An electron in a disc with a magnetic field: Temple and Lehmann bounds

In effective atomic units, H = ½(−i∇ + A)² acts in the 2D continuum region r < 2, with ψ = 0 at r = 2. The vector potential A_φ = r describes a uniform field B = 2. States go as e^(imφ). Enclose E, the second level with m = 0. Levels are counted within that sector.

Bounds, including intermediate ones, are rounded outwards (lower ones down, upper ones up). Gaps and percentages come from the printed numbers.

If E < ρ ≤ E₃, the third level, then (H − E)(H − ρ) ≥ 0. That gives Temple's E ≥ ⟨H⟩ − variance/(ρ − ⟨H⟩) whenever ⟨H⟩ < ρ. Here ½(m/r + A_φ)² = ½r². Since ½r² ≥ 0, and the third level without it is at least 9.36, E₃ ≥ 9.360. Rounding down, take ρ = 9.3.

Put r = 2x and write the radial function as f(x). On 0 < x < 1,
  Hf = [−x f″ − f′ + 16x³ f]/(8x).
The measure is x dx, and f needs f(1) = 0. The first three basis functions are
  f₁ = 1 − x²,  Hf₁ = 1/2 + 2x² − 2x⁴
  f₂ = x² − x⁴,  Hf₂ = −1/2 + 2x² + 2x⁴ − 2x⁶
  f₃ = x⁴ − x⁶,  Hf₃ = −2x² + (9/2)x⁴ + 2x⁶ − 2x⁸
i, j | ⟨fᵢ, fⱼ⟩ | ⟨fᵢ, Hfⱼ⟩ | ⟨Hfᵢ, Hfⱼ⟩
1, 1 | 1/6 | 5/24 | 43/120
1, 2 | 1/24 | 3/40 | 17/60
2, 2 | 1/60 | 7/120 | 359/840
1, 3 | 1/60 | 3/80 | 191/840
2, 3 | 1/120 | 13/336 | 367/840
3, 3 | 1/210 | 13/420 | 191/360

The 2×2 secular equation 15ε² − 100ε + 94 = 0 has roots 1.1324 and 5.5344 (rounded up), so E ≤ 5.5344. Lehmann's vector, which maximizes the Temple bound, is near
  f = f₁ + 3f₂ = 1 + 2x² − 3x⁴,
  Hf = −1 + 8x² + 4x⁴ − 6x⁶,
with ⟨H⟩ = 71/34 ≈ 2.088 and variance 6.059. Subtracting 6.059/7.212 ≈ 0.840 gives E ≥ 1.248.
The 3×3 secular equation 56ε³ − 1176ε² + 5140ε − 4367 = 0 has roots 1.1225, 4.5254 and 15.353 (rounded up), so E ≤ 4.5254. Lehmann's vector is near
  f = 2f₁ − 12f₂ + 7f₃ = 2 − 14x² + 19x⁴ − 7x⁶,
  Hf = 7 − 34x² + (7/2)x⁴ + 38x⁶ − 14x⁸,
with ⟨H⟩ = 51/11 ≈ 4.636 and variance 1.250. Subtracting 1.250/4.664 ≈ 0.268 gives E ≥ 4.368.

More polynomials close the gap, which is given relative to Δ = E₃ − E ≈ 5.58:
functions | Ritz upper | Temple with Ritz's vector | Lehmann lower | gap/Δ | seconds
2 | 5.6 | 0.3 | 1.2 | 0.79 | 0.003
3 | 4.53 | 3.83 | 4.37 | 0.029 | 0.003
4 | 4.4442 | 4.3781 | 4.4358 | 0.0015 | 0.005
5 | 4.44059 | 4.43783 | 4.44010 | 8.8e-5 | 0.006
7 | 4.44050522 | 4.44050441 | 4.44050505 | 3.0e-8 | 0.01

The lower bound that each floor gives, with three functions (the last is min Hψ/ψ for a polynomial with two nodes):
floor | ρ | Lehmann
potential's minimum | 9.36 | 4.380
local energy | 10.01 | 4.409
At ρ = 9.3, raising the lower bound from 4.37 to 4.44050505 closes 44% of the 3-function gap.

Local-energy bounds on the lowest level at five values of m:
m | lower | upper
1 | 3.4717 | 3.4718
0 | 1.1222 | 1.1223
−1 | 1.4717 | 1.4718
−2 | 2.0925 | 2.0926
−3 | 2.9999 | 3.0001
So E lies above the lowest levels of m = 1, 0, −1, −2 and −3.